42 + 8 unequal charges on the sphere S⁵ with the Gaussian core exp(−3r²)

50 classical particles lie on the unit sphere in ℝ⁶: 42 of kind A with charge q = 1 and 8 of kind B with charge q = 10. A pair at chord distance r has the energy qq′ times exp(−3r²). Enclose the lowest total energy E₀.

Bounds are rounded outwards (lower ones down, upper ones up). Unless stated otherwise, gaps come from the printed bounds, and shares of the gap are rounded so that they add up.

With t = x·y = 1 − r²/2, two unit charges have f(t) = exp(6t − 6). The zonal polynomials of S⁵ are P₁ = t, P₂ = (6t² − 1)/5, P₃ = (8t³ − 3t)/5, P₄ = (80t⁴ − 48t² + 3)/35, … By the addition theorem, Σ_ij z_i z_j P_k(t_ij) ≥ 0 for any weights z.

First take z = q. Then any h = Σ c_k P_k ≤ f with c₁, c₂, … ≥ 0 gives E₀ ≥ [14884c₀ − 842h(1)]/2, as Σq = 122 and Σq² = 842. That is the Delsarte–Yudin problem for M = 7442/421 ≈ 17.677 equal particles. If their low multipoles vanished, a particle's partners would have Σ t^j = M⟨t^j⟩ − 1, with the uniform average ⟨t^j⟩, that is −1, 1.9462, −1, 0.1048, … The best h of degree m touches f at the nodes t of their Gauss or Radau rule, with weights w, and proves 421 Σ w f. The table uses the unrounded t and w.
m | t (w) | f(t) | lower bound
1 | −0.060 (16.68) | 0.001730 | 12.1
2 | −1 (1.89), 0.060 (14.78) | 6.144×10⁻⁶, 0.003560 | 22.1
3 | −0.613 (4.5), 0.145 (12.17) | 6.269×10⁻⁵, 0.005902 | 30.3

A single h touches f at the same t for all pairs, whatever their charges. Instead give pairs of the kinds a and b their own h_ab = c_ab + Σ G_k[a, b] P_k ≤ f. If the matrices G_k are positive semidefinite, each multipole term T_k = ½ Σ_ij q_i q_j G_k[a_i, a_j] P_k(t_ij) is nonnegative, and E is a constant plus Σ_pairs qq′(f − h_ab) + Σ T_k. A certificate of degree 4, checked in interval arithmetic, is
h_AA = 0.018749 + 0.08031 P₁ + 0.12772 P₂ + 0.13744 P₃ + 0.07128 P₄
h_AB = 0.012576 + 0.04352 P₁ + 0.05844 P₂ + 0.0411 P₃ + 0.00588 P₄
h_BB = 0.007759 + 0.02359 P₁ + 0.02675 P₂ + 0.0123 P₃ + 0.00049 P₄
The G_k pass an exact positivity test, with determinants 5.2×10⁻⁷, 1.3×10⁻⁶, 1.3×10⁻⁶, 3.5×10⁻⁷. The constant is qq′c_ab for each pair, less ½q² Σ_k G_k[a, a] for each particle:
E₀ ≥ 861 × 0.018749 + 3360 × 0.012576 + 2800 × 0.007759 − 21 × 0.41675 − 400 × 0.06313 = 46.119699.

Semidefinite programs give the best certificates. The middle columns are the dual optimum's nearest shell with at least 0.05 partners, as t (partners), and are uncertified.
degree | A around A | A around B | B around B | lower bound | seconds
1 | 0.028 (41) | −0.04 (42) | −0.107 (7) | 12.7 | 0.07
2 | 0.205 (36.53) | 0.093 (35.31) | −0.018 (6.67) | 24.6 | 0.1
4 | 0.502 (17.06) | 0.225 (26.63) | 0.038 (5.89) | 46.13 | 0.2
5 | 0.532 (14.88) | 0.251 (22.55) | 0.057 (6.24) | 48.60 | 0.2
6 | 0.542 (14.65) | 0.246 (20.89) | 0.069 (6.55) | 48.91 | 0.3
10 | 0.542 (14.65) | 0.246 (20.89) | 0.069 (6.55) | 48.91 | 0.5
18 | 0.542 (14.65) | 0.246 (20.89) | 0.069 (6.55) | 48.91 | 0.96

The best of 800 numerical descents has its nearest pairs in these ranges (up to four in a row).
pairs | t (partners) | energy of all such pairs
A around A | 0.74 to 0.26 (15.19), 0.1 to −0.8 (25.52), −0.92 to −1 (0.29) | 20.2914
A around B | 0.35 to 0.17 (22.25), −0.06 (0.13), −0.22 to −0.34 (7.63), −0.48 to −0.58 (12) | 20.8617
B around B | 0.08 to 0.06 (6), −0.83 to −0.85 (1) | 8.9675
So 48.91 ≤ E₀ ≤ 50.13. Relative to the upper bound, the gap is 40% with a single h of degree 3, and with matrices 75% at degree 1, 51% at 2, 8.0% at 4, 3.1% at 5, 2.4% at 6, 2.4% at 10 and 2.4% at 18.

From unrounded values, the last gap comes from f − h on AB pairs (26%), T₆ (23%), T₅ (19%), f − h on AA pairs (18%) and other terms, each no larger (14% in all). In the degree-18 certificate, the top eigenvectors of G₁, G₂, …, times the charges, weight a B 5.15, 4.11, 2.55, 0.68, −1.11, −2.06 times as much as an A, against the charge ratio 10.